Ground state of 3 logarithmic charges on the interval (−1, 1) beside 3 fixed charges

3 classical unit charges move on the interval (−1, 1), with the pair energy −ln|x − x′|. Each also has the energy U(x) = −5 ln|x + 1| − ln|x| − 5 ln|x − 1|, from a charge 5 fixed at −1, a charge 1 fixed at 0 and a charge 5 fixed at 1. Find the lowest energy E₀, and how many charges lie on each side of 0.

Bounds, including the cost of any other n, are rounded outwards (lower ones down, upper ones up). Gaps come from the printed bounds.

With the order fixed, and the number n of charges left of 0, every term is convex, so the energy lies above its tangent plane and a stationary point is that sector's minimum. Following Stieltjes, let y = Π(x − x_i). The force on x_i from the other mobile charges is y″/(2y′), and must equal U′ = −5/(x + 1) − 1/x − 5/(x − 1). So (x³ − x)y″ + (22x² − 2)y′ vanishes at all 3 zeros of y, and is a multiple of y. The leading power fixes the factor as 72x + λ, with λ still free.

Moving 72xy to the left leaves a tridiagonal eigenvalue problem for λ:
1 ↦ −72x
x ↦ −50x² − 2
x² ↦ −26x³ − 6x
x³ ↦ −12x²
The leading minors of λ minus this matrix, by the three-term recursion, are
λ
λ² − 144
λ³ − 444λ
λ⁴ − 756λ² + 44928

The last has 4 real roots. Each gives a y with a different n, as isolating its zeros in interval arithmetic shows, so every sector is covered. Σx and E use the unrounded zeros.
λ | Σx | zeros | n | E, at least
−26.286 | −1.011 | −0.564, −0.327, −0.12 | 3 | 10.1897
−8.064 | −0.31 | −0.502, −0.225, 0.417 | 2 | 7.533520
8.064 | 0.31 | −0.417, 0.225, 0.502 | 1 | 7.533520
26.286 | 1.011 | 0.12, 0.327, 0.564 | 0 | 10.1897
Each sector attains its E, so 7.533520 ≤ E₀ ≤ 7.533521, with n = 1 or 2. Any other n costs at least 2.6 more. For n = 2, y ≈ x³ + 0.3101x² − 0.1900x − 0.04712.

Cluster bounds, for comparison. Averaging over all subsets of m charges, E is 6/(m(m − 1)) times the mean energy of a subset in the weaker field tU, with t = (m − 1)/2. The same equation gives a subset's minimum. The last column is the gap per pair, relative to the unit coupling.
m | t | best positions | minimum | factor | lower bound | gap
2 | 1/2 | −0.408, 0.408 | 2.01022 | 3 | 6.030 | 50%